Which empty orbitals to use in a restricted T2′ condition

Example 1: metaboric acid, in 6-31G

Metaboric acid (BHO₂, SMILES OB=O, with its heavy atoms numbered from the left). Its nuclei are fixed at these points, in Å:
O1 0.102 −1.178 0
B 0.001 0.123 0
O3 −0.019 1.319 0
H −0.668 −1.738 0
We keep 16 electrons in 26 localized RHF/6-31G orbitals, and freeze 6 core electrons. Filled in Hartree–Fock: 1 = sp(O1), 2 = pz(O1), 3 = σ(O1–B), 4 = σ(O1–H), 5 = σ(B–O3), 6 = πz(B–O3), 7 = π(B–O3), 8 = sp(O3). Empty: 9 = σ*(O1–B), 10 = σ*(O1–H), 11 = σ*(B–O3), 12 = πz*(B–O3), 13 = π*(B–O3). Outer (empty, and beyond the valence shells): 14–17 = s, px, py, pz on O1; 18–21 = s, px, py, pz on B; 22–25 = s, px, py, pz on O3; 26 = s on H.

H is the Hamiltonian in these orbitals, defined by its integrals rounded to doubles, and E₀ is its lowest singlet energy, in this finite basis and not the continuum. Energies are in millihartree, measured from the Hartree–Fock energy, rounded to −174.99950 hartree. Hartree–Fock means the solution that our iterations reach, which need not be the lowest. Bounds are proved, rounding errors included, and other numbers are only computed. The bounds are rounded outwards, and the windows between them come from the printed numbers. A solve can stop short of its optimum, usually by under 0.1 millihartree, so two solves of the same program can differ slightly.

A lower bound L comes from a semidefinite program that writes H − L as a sum of squares, plus terms that vanish at this electron number and spin. The P, Q and G conditions supply the squares O†O in which O is a sum of terms a_p a_q (P), of terms a†_p a†_q (Q), or of terms a†_p a_q and a constant (G). The T2′ condition supplies (C + u)†(C + u) + (C + v)(C + v)†, whose three-body parts cancel. Here C is a sum of cubic terms a†_p a_q a_r, and u and v are sums of single annihilators. We use the doublet part of T2′, in which C has spin ½ and is a sum of terms E_pq a_r, where E_pq = a†_p↑ a_q↑ + a†_p↓ a_q↓. The dual program minimizes the energy over one- and two-electron density matrices that give the vanishing terms a zero mean and no allowed square a negative one. No real state need have these relaxed density matrices. A square's mean is a quadratic form in its coefficients, so each condition says that this form's matrix has no negative eigenvalue. To write it, we normal-order the terms with respect to Hartree–Fock, and count distinct products of spin-orbital operators as orthonormal.

An upper bound comes from a trial state, for which we try two or more choices of orbitals and starting point, suggested by a rough solve with T2′, and keep the most promising. Apart from the bound, we compute the state's second-order perturbation correction, from a random sample of its terms if there are too many to sum.

A selected-CI trial state of about 1 million determinants in localized orbitals gives E₀ ≤ −309.4, and second-order perturbation theory would lower its energy by 2.2. P, Q and G give E₀ ≥ −376.8, so the window between the bounds is 67.4 wide.

The whole T2′ matrix has rows for 26³ = 17576 index triples pqr. To keep it small, we allow only the triples with at least two indices among the 8 occupied orbitals and k of the 18 empty ones, with any u and v. Rotating the empty orbitals among themselves changes neither E₀ nor the bound from P, Q and G, but it does change this restricted bound. So we compare several ways to choose and order them. For each we list the first few by their main components, with their Fock energies and their occupations in the trial state, which has 0.239 electrons in all the empty orbitals. Then for each k we give the share of those electrons that the k orbitals hold, from their unrounded occupations, and the lowest and fifth-lowest eigenvalues of the restricted matrix at the relaxed density matrices of P, Q and G. These are in thousandths. A negative eigenvalue is a violation, and any above −0.05 is shown as 0.

Canonical orbitals diagonalize the spin-averaged Fock matrix, lowest first.
number | main components | Fock energy | occupation
1 | 0.66 σ*(O1–H) + 0.52 σ*(O1–B) − 0.36 outer s(H) | 148 | 0.014
2 | 0.84 π*(B–O3) − 0.29 σ*(O1–H) + 0.26 σ*(O1–B) | 209 | 0.040
3 | 0.94 πz*(B–O3) + 0.31 outer pz(B) | 239 | 0.042
4 | 0.46 σ*(B–O3) + 0.41 π*(B–O3) + 0.38 σ*(O1–H) | 270 | 0.017
5 | 0.80 outer py(B) + 0.40 σ*(B–O3) + 0.33 σ*(O1–B) | 453 | 0.006
6 | 0.95 outer pz(B) − 0.29 πz*(B–O3) | 581 | 0.006
Restricted to the first k of these:
k | triples | share of the electrons | lowest eigenvalue | fifth | E₀ ≥ | gain
2 | 5800 | 23% | −23.0 | −17.9 | −335.2 | 41.6
4 | 7776 | 48% | −25.4 | −19.9 | −327.5 | 49.3
6 | 9800 | 52% | −26.1 | −20.4 | −324.7 | 52.1
8 | 11776 | 60% | −26.4 | −21.9 | −322.1 | 54.7
10 | 13608 | 67% | −26.9 | −22.8 | −319.6 | 57.2

Exchange orbitals diagonalize the exchange operator of the occupied orbitals that aren't frozen, largest first.
number | main components | Fock energy | occupation
1 | 0.65 σ*(O1–B) − 0.43 σ*(B–O3) + 0.43 π*(B–O3) | 735 | 0.039
2 | 0.87 πz*(B–O3) + 0.39 outer pz(O3) + 0.30 outer pz(O1) | 695 | 0.049
3 | 0.71 π*(B–O3) + 0.34 outer px(O3) + 0.34 σ*(O1–H) | 816 | 0.038
4 | 0.84 σ*(O1–H) + 0.26 outer s(H) | 893 | 0.025
5 | 0.65 σ*(B–O3) + 0.56 σ*(O1–B) − 0.38 outer py(B) | 1334 | 0.015
6 | 0.75 outer s(O3) + 0.36 outer py(O3) + 0.32 σ*(B–O3) | 1588 | 0.012
Restricted to the first k of these:
k | triples | share of the electrons | lowest eigenvalue | fifth | E₀ ≥ | gain
2 | 5800 | 37% | −23.9 | −18.2 | −333.4 | 43.4
4 | 7776 | 63% | −25.7 | −20.7 | −325.5 | 51.3
6 | 9800 | 74% | −26.4 | −22.3 | −321.0 | 55.8
8 | 11776 | 85% | −27.1 | −23.1 | −318.0 | 58.8
10 | 13608 | 89% | −27.4 | −24.1 | −316.0 | 60.8

Bare-core orbitals diagonalize the one-electron Hamiltonian in the field of just the nuclei and any frozen core, lowest first.
number | main components | Fock energy | occupation
1 | 0.89 σ*(O1–B) − 0.26 σ*(B–O3) | 715 | 0.030
2 | 0.93 πz*(B–O3) − 0.26 outer pz(B) | 526 | 0.049
3 | 0.92 π*(B–O3) − 0.26 outer px(B) | 549 | 0.047
4 | 0.82 σ*(B–O3) − 0.39 outer py(B) − 0.26 outer py(O3) | 1325 | 0.017
5 | 0.84 σ*(O1–H) + 0.44 outer px(O1) | 881 | 0.023
6 | 0.89 outer pz(O1) − 0.44 outer pz(O3) | 1147 | 0.015
Restricted to the first k of these:
k | triples | share of the electrons | lowest eigenvalue | fifth | E₀ ≥ | gain
2 | 5800 | 33% | −24.0 | −18.2 | −333.3 | 43.5
4 | 7776 | 60% | −25.3 | −21.3 | −326.0 | 50.8
6 | 9800 | 76% | −26.8 | −23.0 | −321.0 | 55.8
8 | 11776 | 84% | −27.3 | −23.9 | −318.2 | 58.6
10 | 13608 | 89% | −27.7 | −24.6 | −316.5 | 60.3

The trial state's natural orbitals diagonalize its density matrix, most occupied first.
number | main components | Fock energy | occupation
1 | 0.95 π*(B–O3) | 404 | 0.053
2 | 0.97 πz*(B–O3) | 429 | 0.053
3 | 0.75 σ*(O1–B) − 0.52 σ*(B–O3) | 630 | 0.032
4 | 0.94 σ*(O1–H) + 0.30 outer px(O1) | 719 | 0.024
5 | 0.87 outer pz(O1) − 0.50 outer pz(O3) | 1161 | 0.015
6 | 0.45 σ*(B–O3) − 0.40 outer py(B) + 0.39 outer px(O1) | 1333 | 0.015
Restricted to the first k of these:
k | triples | share of the electrons | lowest eigenvalue | fifth | E₀ ≥ | gain
2 | 5800 | 44% | −24.2 | −18.8 | −333.0 | 43.8
4 | 7776 | 67% | −26.2 | −21.3 | −325.2 | 51.6
6 | 9800 | 80% | −27.0 | −23.1 | −321.0 | 55.8
8 | 11776 | 90% | −27.7 | −24.0 | −317.6 | 59.2
10 | 13608 | 95% | −28.0 | −24.8 | −316.2 | 60.6

Excess orbitals diagonalize the relaxed density matrix of P, Q and G minus the trial state's, largest first.
number | main components | Fock energy | occupation
1 | 0.89 π*(B–O3) + 0.37 σ*(O1–B) | 276 | 0.048
2 | 0.75 σ*(O1–B) − 0.42 σ*(B–O3) + 0.40 σ*(O1–H) | 332 | 0.027
3 | πz*(B–O3) | 308 | 0.050
4 | 0.86 σ*(O1–H) + 0.36 σ*(B–O3) + 0.28 π*(B–O3) | 492 | 0.022
5 | 0.51 σ*(B–O3) + 0.42 outer py(B) + 0.38 σ*(O1–B) | 892 | 0.013
6 | 0.46 outer s(O1) + 0.42 outer py(O3) + 0.38 outer s(B) | 1080 | 0.010
Restricted to the first k of these:
k | triples | share of the electrons | lowest eigenvalue | fifth | E₀ ≥ | gain
2 | 5800 | 31% | −23.6 | −18.5 | −333.2 | 43.6
4 | 7776 | 61% | −26.3 | −21.4 | −325.1 | 51.7
6 | 9800 | 71% | −27.0 | −22.7 | −320.9 | 55.9
8 | 11776 | 76% | −27.4 | −23.7 | −318.7 | 58.1
10 | 13608 | 82% | −27.7 | −24.2 | −317.0 | 59.8

All triples give E₀ ≥ −313.9, a window of 4.5, which is a gain of 62.9. As shares of that gain:
k | share of the triples | best orbitals | worst
2 | 33% | the trial state's natural, 70% | canonical, 66%
4 | 44% | excess, 82% | canonical, 78%
6 | 56% | excess, 89% | canonical, 83%
8 | 67% | the trial state's natural, 94% | canonical, 87%
10 | 77% | exchange, 97% | canonical, 91%

Example 2: the cation CH₂NO⁺ (SMILES [CH2+]N=O) with its C–H4 and C–H5 bonds stretched to 1.30 Å, in 6-31G*

The definitions and methods carry over from above, with every symbol now referring to this example.

The cation CH₂NO⁺ (SMILES [CH2+]N=O), with its C–H4 and C–H5 bonds stretched from 1.09 to 1.30 Å. Its nuclei are fixed at these points, in Å:
C 0 0 1.115
N 0 0 −0.091
O 0 0 −1.214
H4 0 −1.088 1.827
H5 0 1.088 1.827
We keep 16 electrons in 43 localized RHF/6-31G* orbitals, and freeze 6 core electrons. Filled in Hartree–Fock: 1 = σ(C–N), 2 = πx(C–N), 3 = σ(C–H4), 4 = σ(C–H5), 5 = σ(N–O), 6 = πy(N–O), 7 = sp(O), 8 = px(O). Empty: 9 = σ*(C–N), 10 = πx*(C–N), 11 = σ*(C–H4), 12 = σ*(C–H5), 13 = σ*(N–O), 14 = πy*(N–O). Outer (empty, and beyond the valence shells): 15–23 = s, px, py, pz, dxy, dyz, dz², dxz, dx²−y² on C; 24–32 = s, px, py, pz, dxy, dyz, dz², dxz, dx²−y² on N; 33–41 = s, px, py, pz, dxy, dyz, dz², dxz, dx²−y² on O; 42 = s on H4; 43 = s on H5.

Energies are in millihartree, measured from the Hartree–Fock energy, rounded to −167.85875 hartree.

A selected-CI trial state of about 1 million determinants in localized orbitals gives E₀ ≤ −486.6, and second-order perturbation theory would lower its energy by 16.5. P, Q and G give E₀ ≥ −661.7, so the window between the bounds is 175.1 wide.

The whole T2′ matrix has rows for 43³ = 79507 index triples pqr. To keep it small, we allow only the triples with all three indices among the 8 occupied orbitals and k of the 35 empty ones, with any u and v. Rotating the empty orbitals among themselves changes neither E₀ nor the bound from P, Q and G, but it does change this restricted bound. So we compare several ways to choose and order them. For each we list the first few by their main components, with their Fock energies and their occupations in the trial state, which has 0.397 electrons in all the empty orbitals.

Canonical orbitals diagonalize the spin-averaged Fock matrix, lowest first.
number | main components | Fock energy | occupation
1 | 0.82 πy*(N–O) + 0.39 σ*(C–H5) − 0.39 σ*(C–H4) | −232 | 0.087
2 | 0.97 πx*(C–N) | −110 | 0.090
3 | 0.64 σ*(C–H5) + 0.64 σ*(C–H4) − 0.26 outer s(H4) | −55 | 0.024
4 | 0.51 πy*(N–O) + 0.50 σ*(C–H4) − 0.50 σ*(C–H5) | 73 | 0.027
5 | 0.70 outer pz(C) − 0.43 outer s(C) − 0.32 σ*(C–N) | 100 | 0.006
6 | 0.63 σ*(N–O) − 0.59 σ*(C–N) + 0.36 outer s(N) | 171 | 0.021
7 | 0.92 outer px(C) + 0.31 outer px(N) | 466 | 0.010
8 | 0.71 outer py(N) + 0.64 outer py(C) | 542 | 0.005
9 | 0.48 outer pz(N) + 0.44 σ*(N–O) − 0.40 outer pz(C) | 577 | 0.011
10 | 0.52 outer s(H5) + 0.52 outer s(H4) + 0.38 outer pz(N) | 652 | 0.007
Restricted to the first k of these:
k | triples | share of the electrons | lowest eigenvalue | fifth | E₀ ≥ | gain
5 | 2197 | 59% | −27.6 | −13.8 | −654.6 | 7.1
10 | 5832 | 72% | −37.3 | −20.6 | −642.3 | 19.4
16 | 13824 | 84% | −43.4 | −26.6 | −625.6 | 36.1
25 | 35937 | 95% | −48.9 | −35.9 | −574.6 | 87.1
29 | 50653 | 98% | −50.2 | −37.7 | −548.4 | 113.3

Bare-core orbitals diagonalize the one-electron Hamiltonian in the field of just the nuclei and any frozen core, lowest first.
number | main components | Fock energy | occupation
1 | 0.96 σ*(N–O) | 717 | 0.028
2 | 0.95 πy*(N–O) | 109 | 0.088
3 | 0.90 πx*(C–N) + 0.26 outer px(N) | 244 | 0.084
4 | 0.93 σ*(C–N) | 840 | 0.018
5 | 0.75 outer dyz(N) − 0.42 outer dyz(O) − 0.31 outer py(O) | 1314 | 0.008
6 | 0.70 outer dxz(N) − 0.44 outer dxz(O) − 0.39 outer px(O) | 1394 | 0.009
7 | 0.57 outer s(N) − 0.54 outer dz²(N) − 0.33 outer dz²(O) | 930 | 0.006
8 | 0.91 outer dx²−y²(N) + 0.40 outer dx²−y²(O) | 1413 | 0.004
9 | 0.91 outer dxy(N) + 0.40 outer dxy(O) | 1416 | 0.004
10 | 0.63 outer py(N) + 0.56 outer py(O) − 0.31 σ*(C–H4) | 673 | 0.014
Restricted to the first k of these:
k | triples | share of the electrons | lowest eigenvalue | fifth | E₀ ≥ | gain
5 | 2197 | 57% | −22.1 | −11.8 | −649.3 | 12.4
10 | 5832 | 66% | −27.7 | −17.1 | −625.8 | 35.9
16 | 13824 | 79% | −34.4 | −23.1 | −596.7 | 65.0
25 | 35937 | 95% | −46.6 | −32.4 | −542.0 | 119.7
29 | 50653 | 97% | −49.0 | −34.3 | −523.6 | 138.1

The trial state's natural orbitals diagonalize its density matrix, most occupied first.
number | main components | Fock energy | occupation
1 | 0.99 πx*(C–N) | −38 | 0.099
2 | 0.95 πy*(N–O) | −143 | 0.098
3 | 0.65 σ*(N–O) − 0.43 σ*(C–H5) − 0.43 σ*(C–H4) | 241 | 0.033
4 | 0.60 σ*(N–O) + 0.54 σ*(C–H4) + 0.54 σ*(C–H5) | 297 | 0.030
5 | 0.67 σ*(C–H5) − 0.67 σ*(C–H4) − 0.29 πy*(N–O) | 241 | 0.029
6 | 0.88 σ*(C–N) + 0.38 σ*(N–O) | 769 | 0.016
7 | 0.85 outer px(O) + 0.37 outer px(N) − 0.33 outer dxz(N) | 961 | 0.011
8 | 0.77 outer s(O) − 0.55 outer pz(O) | 967 | 0.008
9 | 0.74 outer py(O) + 0.50 outer py(N) − 0.35 outer dyz(N) | 933 | 0.006
10 | 0.54 outer px(C) + 0.46 outer dxz(O) − 0.45 outer dxz(N) | 914 | 0.006
Restricted to the first k of these:
k | triples | share of the electrons | lowest eigenvalue | fifth | E₀ ≥ | gain
5 | 2197 | 73% | −38.1 | −20.7 | −646.1 | 15.6
10 | 5832 | 85% | −43.3 | −26.6 | −627.3 | 34.4
16 | 13824 | 93% | −47.4 | −32.2 | −596.0 | 65.7
25 | 35937 | 98% | −50.1 | −37.6 | −541.2 | 120.5
29 | 50653 | 99% | −50.5 | −38.7 | −522.9 | 138.8

Excess orbitals diagonalize the relaxed density matrix of P, Q and G minus the trial state's, largest first.
number | main components | Fock energy | occupation
1 | 0.90 πy*(N–O) − 0.29 σ*(C–H4) + 0.29 σ*(C–H5) | −203 | 0.096
2 | πx*(C–N) | −65 | 0.098
3 | 0.54 σ*(N–O) − 0.53 σ*(C–N) − 0.44 σ*(C–H5) | 152 | 0.031
4 | 0.60 σ*(N–O) + 0.51 σ*(C–H4) + 0.51 σ*(C–H5) | 221 | 0.028
5 | 0.61 σ*(C–H5) − 0.61 σ*(C–H4) − 0.42 πy*(N–O) | 230 | 0.029
6 | 0.75 σ*(C–N) + 0.39 σ*(N–O) − 0.25 outer pz(C) | 511 | 0.014
7 | 0.49 outer s(N) − 0.39 outer dz²(O) + 0.37 outer s(O) | 675 | 0.008
8 | 0.70 outer py(O) + 0.67 outer py(N) | 709 | 0.007
9 | 0.66 outer dxz(N) − 0.47 outer dxz(O) − 0.47 outer dxz(C) | 1206 | 0.006
10 | 0.58 outer s(O) − 0.54 outer pz(O) − 0.37 outer pz(N) | 879 | 0.007
Restricted to the first k of these:
k | triples | share of the electrons | lowest eigenvalue | fifth | E₀ ≥ | gain
5 | 2197 | 71% | −38.8 | −20.7 | −646.1 | 15.6
10 | 5832 | 82% | −43.3 | −27.0 | −627.5 | 34.2
16 | 13824 | 90% | −46.9 | −32.4 | −598.7 | 63.0
25 | 35937 | 97% | −50.1 | −37.2 | −545.7 | 116.0
29 | 50653 | 99% | −50.5 | −38.4 | −527.7 | 134.0

All triples give E₀ ≥ −509.9, a window of 23.3, which is a gain of 151.8. As shares of that gain:
k | share of the triples | best orbitals | worst
5 | 2.8% | the trial state's natural and excess, 10% | canonical, 4.7%
10 | 7.3% | bare-core, 24% | canonical, 13%
16 | 17% | the trial state's natural, 43% | canonical, 24%
25 | 45% | the trial state's natural, 79% | canonical, 57%
29 | 64% | the trial state's natural, 91% | canonical, 75%